Delsarte–Yudin and Cohn–Woo three-point bounds for 22 axes on ℝP⁵ with the Gaussian core exp(−5r²)

N = 22 undirected axes in ℝ⁶ act as classical particles. Two at an angle θ have the distance r = sin θ. The energy E sums exp(−5r²) over all 231 pairs, and E₀ is its minimum.

Bounds are rounded outwards (lower ones down, upper ones up). The percentages that pairs and triples leave or close come from the printed bounds.

With t = cos²θ, a pair has f(t) = exp(5t − 5). The zonal polynomials of ℝP⁵ are P₁ = (6t − 1)/5, P₂ = (80t² − 48t + 3)/35, P₃ = (112t³ − 120t² + 30t − 1)/21, P₄ = (2304t⁴ − 3584t³ + 1680t² − 240t + 5)/165, … By the addition theorem, each structure factor S_k = 1 + (1/11) Σ_pairs P_k(t) is a sum of squares. For h = Σ c_k P_k,
E = 242 c₀ − 11 h(1) + Σ_pairs (f − h) + 11 Σ_(k≥1) c_k S_k,
so E₀ ≥ 242 c₀ − 11 h(1) if h ≤ f and c₁, c₂, … ≥ 0.

Where should h touch f? The uniform moments are ⟨t^j⟩ = 1/6, 1/16, 1/32, … If S₁ to S_m vanished, a particle's 21 partners would have Σ t^j = 22⟨t^j⟩ − 1 = 8/3, 3/8, −5/16, … up to j = m. Rule m, the Gauss or Radau quadrature for these sums, puts w partners at each root t of a polynomial. As f's derivatives are nonnegative, its Hermite interpolant there is an h ≤ f. Each has c_k ≥ 0, and proves E₀ ≥ 11 Σ w f. The last column is the rule's own 1 + Σ w P_(m+1)(t), which no real configuration can make negative. All entries are calculated from the unrounded t and w.
m | polynomial | t (w) | f(t) | lower bound | S_(m+1)
1 | 63t − 8 | 0.127 (21) | 0.01271 | 2.9368 | −0.083
2 | t(64t − 9) | 0 (2.04), 0.141 (18.96) | 0.006738, 0.01361 | 2.99013 | 1.9
At m = 3, 40t² + 396t − 51 has a root outside (0, 1). Rule 2 has S₄ = 0.53, S₅ = 1.0, S₆ = 1.2, S₇ = 0.72, S₈ = 1.2, and nothing negative up to k = 14, so by duality those degrees add nothing.

For an explicit h of degree 2, round the nodes to 0, 0.15, 0.15 (doubled where h is tangent). Calculated unrounded and shown to 7 decimals, f's divided differences are
order 0: 0.0067379, 0.0142642, 0.0142642
order 1: 0.0501752, 0.0713212
order 2: 0.1409728
h = 0.0067379 + 0.0501752t + 0.1409728t(t − 0.15)
= 0.0067379 + 0.0290293t + 0.1409728t²
= 0.020387 + 0.0946775 P₁ + 0.0616756 P₂.
Here f − h = t(t − 0.15)² f⁽³⁾(ξ)/6 ≥ 0, h(1) = 0.1767401 and E₀ ≥ 2.9895.

Could real particles follow rule 2? Call its shells A, B. The polynomials ℓ_a = Σ ℓ_ak P_k that are 1 on shell a and 0 on the others are −0.1852 − 5.9259 P₁, 1.1852 + 5.9259 P₁. Sums of their products would be uniform averages, so a pair in shell c, at t, would carry 22 Σ ℓ_ak ℓ_bk P_k(t)/n_k − ℓ_a(1)δ_bc − ℓ_b(1)δ_ac triangles with the other sides a and b, where n_k = 1, 20 counts harmonics. The table uses the unrounded t and ℓ.
ab on c | Gram determinant (best signs) | count
AA on A | 1 | 5.251
AB on A | 0.859 | −4.214
BB on A | 0.719 | 23.177
AA on B | 0.859 | −0.453
AB on B | 0.719 | 2.49
BB on B | 0.684 | 15.473
The count is negative for AB on A and AA on B.

For three distinct particles x, y, z let u = x·y, v = x·z, p = y·z − uv and q = (1 − u²)(1 − v²). The zonal polynomials of the azimuths about x become Q₀ = 1, Q₁ = p, Q₂ = (5p² − q)/4, Q₃ = (7p³ − 3pq)/4, Q₄ = (21p⁴ − 14p²q + q²)/8, Q₅ = (33p⁵ − 30p³q + 5pq²)/8, … Averaged over triples, for i, j of the parity of k, M_k[i, j] = 20⟨u^i v^j Q_k⟩ + ⟨u^(i+j) (1 − u²)^k⟩ is positive semidefinite, by the same addition theorem, and the Gram determinant requires q ≥ p². A semidefinite program adds this up to total degree D, and interval arithmetic verifies its bound (D = 24 lost precision and is left out).
D | moments | nearest shells t (w) with w > 0.06, uncertified | lower bound | seconds
8 | 14 | 0 (1.5), 0.1 (5.7), 0.15 (13.8) | 2.99327 | 0.3
12 | 33 | 0.04 (3.3), 0.13 (12.8), 0.17 (4.8) | 2.997690 | 0.4
16 | 63 | 0 (1.1), 0.11 (10.5), 0.17 (9.4) | 2.998342 | 1.2
20 | 107 | 0.0003 (1.1), 0.11 (10.4), 0.17 (9.4) | 2.998373 | 5.2

The best of 1000 numerical descents has, numerically, 2 kinds of site (16 + 6). Its pairs lie at t = 0 (×15), 1/9 (×120), 1/6 (×96), where f = 0.006738, 0.01174, 0.01550. Its verified energy gives 2.998373 ≤ E₀ ≤ 2.998675. Pairs alone leave 0.28% of the upper bound. Triples close 36.7% of that at D = 8, 88.5% at D = 12, 96.1% at D = 16 and 96.5% at D = 20, leaving 0.010%.

At D = 12 the gain over pairs (uncertified) falls to 14% without M₁, 25% without M₂ and under 1% without M₃. It stays above 95% without any one of q ≥ p², M₀, M₄ and M₅. These tests don't cover the other constraints. At D = 20, S₁ to S₄ are 0, 0.0031, 2.0, 0.50 in the relaxed optimum (where 0 means under 10⁻⁴) and 0, 0.0048, 1.9, 0.51 in the trial. No pair's slack can exceed the gap, so interval bounds on it show that a ground state has every r ≥ 0.47.